Exactly solvable pieces for the spin-1 Heisenberg model on a modulated diamond lattice, J = (1, 1/2)

Spins 1 sit on an infinite diamond lattice with a periodic pattern of couplings. Its 3D cell has two sites (A1, A2), and A2(0,1,0) is A2 shifted by (0,1,0) cells. Each cell's four bonds form two symmetry classes:
class 1, J₁ = 1: A1–A2(0,1,0) (making dimers)
class 2, J₂ = 1/2: A1–A2, A1–A2(1,0,0), A1–A2(0,0,−1) (making sheets)
H = Σ J Sᵢ·Sⱼ counts each bond once, with ħ = 1. Bound the ground-state energy per site, e.

Decimal bounds are rounded outwards (lower ones down, upper ones up). Gaps and percentages come from the printed numbers.

Let cₖ be the mean of ⟨S·S⟩ over class k. The classes have 1/2 and 3/2 bonds per site, so e = (1/2)c₁ + (3/4)c₂. An operator inequality on a small piece, averaged over its symmetry copies, constrains c₁ and c₂ in any state. Minimizing e under such constraints gives a lower bound. A piece's sites are numbered as listed, and a sum of spins shares its letter with its quantum number.

Single bonds allow −2 ≤ c₁, c₂ ≤ 1, so e ≥ −5/2, with the optimum c = (−2, −2).

Stars.
(a) On the two-arm star {A1, A2, A2(0,1,0)}, K = S₂+S₃ and T = S₁+K give S₁·K = (1/2)T(T+1) − (1/2)K(K+1) − 1, with minimum −3 at (K, T) = (2, 1) (next −2 at (1, 0), then −1 at (1, 1) and (2, 2)). Its bonds 1–3 (class 1) and 1–2 (class 2) give c₁ + c₂ ≥ −3, which the last optimum's −4 violates.
(b) On the three-arm star {A1, A2, A2(1,0,0), A2(0,1,0)}, K = S₂+S₃+S₄ and T = S₁+K give S₁·K = (1/2)T(T+1) − (1/2)K(K+1) − 1, with minimum −4 at (K, T) = (3, 2) (next −3 at (2, 1), then −2 at (1, 0)). Its bonds 1–4 (class 1) and 1–2, 1–3 (class 2) give c₁ + 2c₂ ≥ −4, which the last optimum's −6 violates.
By (a) and (b), e = (1/4)(c₁ + c₂) + (1/4)(c₁ + 2c₂) ≥ −3/4 − 1 = −7/4, now at c = (−2, −1).

Trial states give upper bounds.
Put A2 down and A1 up in every cell. Then 1 of 1 and 3 of 3 bonds are antiparallel, so c = (−1, −1) and e ≤ −5/4 = −1.25.
On each antiparallel bond, with i up and j down, now apply exp(−2iθ SˣᵢSʸⱼ), and write s = sin θ, u = cos θ. These gates commute, and a partner of spin S shortens a site's mean spin by u^(2S). Summing 2S over a site's partners gives m = 8. With g = uᵐ⁻¹, a gated bond's ⟨S·S⟩ is multiplied by gᵢgⱼ + s(gᵢ + gⱼ):
  c₁ = −u¹⁴ − 2su⁷
  c₂ = −u¹⁴ − 2su⁷
At s = 0.13, c ≈ (−1.13247, −1.13247) and e ≤ −1.4155.
Or isolate the bond {A1, A2(0,1,0)}, repeated in every cell. Rotation-averaged ground states make all other bonds vanish. So e ≤ (−2)/2 = −1.

Each row keeps the pieces above it, except in the last column. Gaps run from the exact fractions above to the −1.4155 of the gated state, relative to its magnitude.
pieces added | inequalities kept for these pieces (the strongest for each left side) | e ≥ | gap | e ≥ from these and single bonds
single bonds | 4 | −2.5000 | 77% | −2.5000
stars | 4 | −1.7500 | 24% | −1.7500
Of the inequalities kept in all rows together, two aren't printed above, as no bound in the table needs them.

So −1.7500 ≤ e ≤ −1.4155. The gated state leaves slack 0.7351 in (a) and 0.6026 in (b). Multiplied by 1/4 and 1/4, that is 55% and 45% of the gap of 0.3345. With e ≤ −1.4155, the inequalities above force c₁ ≤ 0.169; c₂ ≤ −0.554.

Varying J₂ alone also uses:
  3c₂ ≥ −4, from equal weights on the three-arm star {A1, A2, A2(1,0,0), A2(0,0,−1)}
  c₁ + 3c₂ ≥ −5, from equal weights on the four-arm star {A1, A2, A2(1,0,0), A2(0,1,0), A2(0,0,−1)}
The bound is then a broken line:
J₂ | optimal c | e ≥
0 to 1 | (−2, −1) | −1 − (3/2)J₂
1 to 2 | (−1, −4/3) | −1/2 − 2J₂